Is there a gap in a qutrit chain with the moves 02 ↔ 20 and 12 ↔ 21?

Each site of an infinite chain has the states |0⟩, |1⟩, |2⟩, and H = Σhᵢ, where hᵢ acts on 2 consecutive sites as P₁ + P₂ + (1/2)P₃, with orthogonal projectors on
P₁: |02⟩ − |20⟩
P₂: 3|12⟩ − |21⟩
P₃: |10⟩
Bound Δ, the infimum of the positive spectrum over all finite defects and domain walls between zero-energy states.

Lower bounds on the levels εₘ are rounded down.

The moves conserve the counts N(1) and N(2). Up to period 3, the repeating patterns on which no term acts are 0, 1 and 2.

On 3 sites, h₁+h₂ splits the strings on which it acts into connected classes:
002 020 200 (and 1 more with this spectrum): [[1,−1,0], [−1,2,−1], [0,−1,1]]/2, eigenvalues 0, 1/2, 3/2
010 (and 3 more with this spectrum): 1/2
012 021 201: [[9,−3,0], [−3,6,−5], [0,−5,5]]/10, characteristic polynomial x(20x² − 40x + 19), eigenvalues 0, (10 − √5)/10, (10 + √5)/10
102 120 210: [[10,−5,0], [−5,14,−3], [0,−3,6]]/10, characteristic polynomial 10x³ − 30x² + 25x − 6, eigenvalues 0.430, 0.778, 1.79
112 121 211 (and 1 more with this spectrum): [[9,−3,0], [−3,10,−3], [0,−3,1]]/10, eigenvalues 0, 7/10, 13/10

Lower bounds. Let εₘ be the least nonzero level of m consecutive terms with open ends. Terms more than 1 apart commute, so their products are ≥ 0, and ‖h‖ ≤ 1. Squaring the block and adding its translates, as Knabe did, then gives Δ ≥ (mεₘ − 1)/(m − 1), which no length below makes positive. A semidefinite program also looks for a γ for which H² − γH splits into positive m-term pieces and positive distant products, so Δ ≥ γ.
m | largest matrix | εₘ ≥ | in the class of | unknowns in the program | γ | seconds
2 | 3 | 0.4304 | 102 | 3 | none | 0.02
3 | 6 | 0.2928 | 0002 | 25 | none | 0.04
4 | 10 | 0.1909 | 00002 | 153 | none | 0.1
5 | 20 | 0.1339 | 000002 | – | not run | 0.1
6 | 35 | 0.0990 | 0000002 | – | not run | 0.2
7 | 70 | 0.0761 | 00000002 | – | not run | 0.5

Upper bounds. H maps a finite defect in such patterns only to other shapes and positions of it, and any positive level among these is at least Δ (z is the Bloch phase per step, tried at ±1). A search of hundreds of defects for low levels gave these examples:
- …111 000… cannot move. On it H = 1/2.
- …111 2 111… only hops, in steps of 1. On it 10H = 10 − 3z − 3z⁻¹. At z = 1 this is 2/5.
- …000 2 000… only hops, in steps of 1. On it 2H = 2 − z − z⁻¹. Its rank is 0 at z = 1 but 1 at z = −1. So a band rises continuously from zero, as about 0.50 times the squared change in wave number.

Hence Δ = 0, and no block of any length could give a positive bound.